Sums of squares for a spin-½ chain with XYY, YZY and X terms

Each site n ∈ ℤ has a spin ½, with Pauli matrices Xₙ, Yₙ, Zₙ, and

H = Σₙ [XₙYₙ₊₁Yₙ₊₂ + YₙZₙ₊₁Yₙ₊₂ + Xₙ].

Bound the ground-state energy per site, e, by writing H as a constant plus squares.

Bounds are rounded outwards (lower ones down, upper ones up). Gaps come from the printed numbers.

Term by term, e ≥ −3. Anticommuting terms do better: (X₁Y₂Y₃ + Y₂Z₃Y₄ + X₂)² = 3, so e ≥ −√3 ≥ −1.733.

A square A†A has a nonnegative mean, and a Pauli string's lies in [−1, 1]. Write ≃ for equality once summed over translates.
A = 10 + 6X₃ + 4X₁Y₂Y₃ + 3X₂Y₃Y₄ + 6Y₂Z₃Y₄ has A†A = 197 + 120X₃ − 36Z₂X₃ + 80X₁Y₂Y₃ + 60X₂Y₃Y₄ + 120Y₂Z₃Y₄ ≃ 197 + 120X₁ − 36Z₁X₂ + 140X₁Y₂Y₃ + 120Y₁Z₂Y₃.
B = 7 + 4X₃ + 2Z₃X₄ + 3X₁Y₂Y₃ + 4Y₂Z₃Y₄ has B†B = 94 + 56X₃ + 28Z₃X₄ + 42X₁Y₂Y₃ + 56Y₂Z₃Y₄ ≃ 94 + 56X₁ + 28Z₁X₂ + 42X₁Y₂Y₃ + 56Y₁Z₂Y₃.
The summand of H is then ≃ 0.00515 A†A + 0.0066 B†B − 1.63495 + 0.0124 X₁ + 0.0006 Z₁X₂ + 0.0018 X₁Y₂Y₃ + 0.0124 Y₁Z₂Y₃, so e ≥ −1.63495 − 0.0124 − 0.0006 − 0.0018 − 0.0124 = −1.66215.

Matrix-product states of bond dimension χ give e ≤ −1.336 (χ = 2), −1.406 (χ = 4) and −1.411 (χ = 8 to 32). From its unrounded means, the best has ⟨A†A⟩ = 32.8 and ⟨B†B⟩ = 10.4. With their weights these contribute 0.169 + 0.069 = 0.238 to its excess of about 0.251 over −1.66215, and the leftover strings the rest. The best product state found has −1.128, which puts the correlation energy at about 0.283. Gaps to −1.411 below are fractions of that.

A semidefinite program finds the best squares built from all strings, of limited length, in a window of sites, with leftover terms of H bounded by their size:

most factors | most sites spanned | window | strings | e ≥ | gap | time
1 | 1 | 4 | 13 | −3 | 561% | 0.02 s
1 | 1 | 12 | 37 | −3 | 561% | 0.03 s
2 | 2 | 4 | 40 | −1.567 | 55% | 0.03 s
2 | 2 | 10 | 112 | −1.516 | 37% | 0.4 s
2 | 3 | 6 | 100 | −1.462 | 18% | 0.3 s
3 | 3 | 4 | 112 | −1.547 | 48% | 0.2 s
3 | 3 | 6 | 208 | −1.441 | 11% | 3 s
2 | 3 | 10 | 184 | −1.449 | 13% | 3 s

So −1.441 ≤ e ≤ −1.411. The lower bound comes from the row (3, 3, 6), by a separate certificate that is not printed. The row (2, 3, 6) falls from −1.462 to −1.484 when the squares may not use XₙYₙ₊₁ anywhere, −1.481 without YₙYₙ₊₁, −1.478 without Yₙ, −1.472 without ZₙYₙ₊₂, −1.471 without XₙZₙ₊₁, −1.470 without YₙZₙ₊₁, −1.468 without Zₙ and −1.467 without ZₙZₙ₊₁. Other strings, which it uses no more than these, were not tested.

uncertified mean | best row's optimum | trial state
XₙYₙ₊₁Yₙ₊₂ | −0.347 | −0.356
YₙZₙ₊₁Yₙ₊₂ | −0.515 | −0.419
Xₙ | −0.577 | −0.636
ZₙXₙ₊₁ | −0.333 | −0.341